Free energy of the Ising antiferromagnet on the square lattice with two types of bond

The infinite square lattice has sites A and B in each cell (x,y). With a bare letter meaning cell 0, the bonds of type 1 are the translates of A–A(0,1), A–B and A–B(−1,0); those of type 2 are the translates of B–B(0,1). Each site has a spin + or −, and δᵢⱼ is 1 for equal spins and 0 otherwise. The Boltzmann weight has a factor (2/5)^δᵢⱼ for each bond of type 1 and (1/2)^δᵢⱼ for each bond of type 2. Up to a shift of the energy's zero, that is H = −ΣJσᵢσⱼ with βJ₁ = −0.458 and βJ₂ = −0.347. Z sums these weights on a box of N sites with free boundaries. Bound p = lim (ln Z)/N, which is −βf per site.

Bounds are rounded outwards (lower ones down, upper ones up). Gaps and percentages come from the printed numbers.

Label sublattices by y mod 2, and give the states +, − independent probabilities (25/26, 1/26) on A₀; (1/26, 25/26) on A₁; (1/18, 17/18) on B₀; (17/18, 1/18) on B₁. By Gibbs–Bogoliubov, p is at least any state's entropy plus its mean log weight, here 0.1888 + 0.1267 ln(2/5) + 0.0525 ln(1/2), so p ≥ 0.0363.

Order the sites by y, then x, then letter, and write the weight as a product of one factor W per site, which depends on that site and on a few earlier ones, its shield. Summing over the last site turns its W into a number R(shield), and so on backwards, so each site multiplies Z by between min R and max R. Moving a positive factor from some sites in one W to their translates in another leaves p unchanged, and can make R more even. Each site is numbered 0, and its shield 1, 2, … is the first k of its list.
A: B(−1,0), A(0,−1), B(0,−1), A(1,−1), A(−1,0), B(1,−1), A(2,−1), B(−2,0), A(−2,0), B(2,−1), A(3,−1), B(−3,0)
B: A, B(0,−1), A(1,−1), B(1,−1), A(2,−1), B(−1,0), B(2,−1), A(−1,0), A(3,−1), B(−2,0), B(3,−1), A(−2,0)
Shield states are listed up to reversing all spins.

With nothing moved, only the sites that interact with site 0 matter.
A: W = (2/5)^(δ₀₁ + δ₀₂), so R(++) = 4/25 + 1 = 29/25, R(+−) = 2×2/5 = 4/5.
B: W = (2/5)^δ₀₁ · (1/2)^δ₀₂, so R(++) = 1/5 + 1 = 6/5, R(+−) = 2/5 + 1/2 = 9/10.
Hence 4/5 × 9/10 ≤ e^(2p) ≤ 29/25 × 6/5, and −0.165 ≤ p ≤ 0.166.

At k = 3, move factors from 1,2 of A to 0,3 of B; 2,3 of A to 1,0 of B; 1,2 of B to 0,3 of A and 2,3 of B to 1,0 of A.
A: W = (2/5)^(δ₀₁ + δ₀₂) · (2/3)^δ₁₂ · (10/9)^(−δ₀₁ + δ₂₃) · (11/8)^δ₀₃, so R(+++) = 0.1467 + 0.7407 = 0.8874, R(++−) = 0.096 + 0.917 = 1.013, R(+−+) = 0.4950 + 0.4000 = 0.8950, R(+−−) = 0.400 + 0.611 = 1.011.
B: W = (2/5)^δ₀₁ · (1/2)^δ₀₂ · (3/2)^δ₀₃ · (9/10)^(δ₀₁ − δ₂₃) · (8/11)^δ₁₂, so R(+++) = 12/55 + 80/99 = 508/495, R(++−) = 36/275 + 12/11 = 336/275, R(+−+) = 27/50 + 1/2 = 26/25, R(+−−) = 2/5 + 5/6 = 37/30.
Hence, rounding outwards, 0.8874 × 508/495 ≤ e^(2p) ≤ 1.013 × 37/30, and −0.047 ≤ p ≤ 0.112.

At k = 4, move factors from 1,2 of A to 0,3 of B; 1,3 of A to 0,4 of B; 2,3 of A to 1,0 of B; 1,2 of B to 0,3 of A; 1,3 of B to 0,4 of A and 2,3 of B to 1,0 of A.
A: W = (2/5)^(δ₀₁ + δ₀₂) · (2/3)^δ₁₂ · (14/13)^δ₁₃ · (7/6)^(−δ₀₄ + δ₂₃) · (11/8)^δ₀₃ · (8/9)^δ₀₁, so R(++++) = 0.9780, R(+++−) = 0.8817, R(++−+) = 0.08127 + 0.91667 ≈ 0.9979, R(++−−) = 0.0948 + 0.7857 = 0.8805, R(+−++) = 0.8821, R(+−+−) = 0.8957, R(+−−+) = 0.9972, R(+−−−) = 0.9648.
B: W = (2/5)^δ₀₁ · (1/2)^δ₀₂ · (3/2)^δ₀₃ · (13/14)^δ₀₄ · (6/7)^(δ₀₁ − δ₁₃) · (8/11)^δ₁₂ · (9/8)^δ₂₃, so R(++++) = 1.182, R(+++−) = 0.2455 + 0.8864 ≈ 1.132, R(++−+) = 0.116 + 1.091 = 1.207, R(++−−) = 1.138, R(+−++) = 1.140, R(+−+−) = 1.142, R(+−−+) = 1.202, R(+−−−) = 1.169.
Hence, rounding outwards, 0.8805 × 1.131 ≤ e^(2p) ≤ 0.9980 × 1.207, and −0.003 ≤ p ≤ 0.094.

Next, arbitrary moved factors are optimized for each side separately, the lower one by a local search. The upper bound is then the Markov entropy decomposition, which replaces the entropy per site by that of a site given its shield. Gaps are relative to Δ = p + 0.1674, the gain over uniformly random states, which is 0.222 at the midpoint of the best bounds.
k | shield states | p ≥ | p ≤ | gap/Δ | time
2 | 4 | −0.165 | 0.166 | 149% | 0.08 s
3 | 8 | −0.041 | 0.107 | 67% | 0.09 s
4 | 16 | 0.007 | 0.084 | 35% | 0.1 s
5 | 32 | 0.026 | 0.077 | 23% | 0.1 s
6 | 64 | 0.027 | 0.073 | 21% | 0.08 s
8 | 256 | 0.038 | 0.067 | 13% | 0.2 s
10 | 1,024 | 0.043 | 0.064 | 9.5% | 0.7 s
12 | 4,096 | 0.047 | 0.062 | 6.8% | 23 s

Adding B(0,−1) for A and A(1,−1) for B at k = 3 divides the gap by 2.2, while adding B(1,−1) for A and B(−1,0) for B at k = 6 removes 9.8% of it. The table's lower bounds first beat the product state's at k = 8. The Bethe approximation, 0.0496, is not excluded by the bounds. At k = 8, the upper bound is 0.166 with nothing moved, no better with one-site factors, 0.068 with pairs, no better with triples and 0.067 with four-site factors, as with all factors.

The local distribution that attains the k = 12 upper bound has, uncertified, ⟨δᵢⱼ⟩ = 0.157 on type 1 and ⟨δᵢⱼ⟩ = 0.184 on type 2, against 0.084 and 0.105 in the product state. With the weight (1/2)^(δᵢⱼ) changed to w^(δᵢⱼ), w = 1/3 gives p ≤ 0.035 and w = 3/4 gives p ≤ 0.112. As p is convex in ln w, with slope (1/2)⟨δᵢⱼ⟩ on type 2, chords to p ≥ 0.047 prove 0.05 ≤ ⟨δᵢⱼ⟩ ≤ 0.33, averaged over bonds of type 2.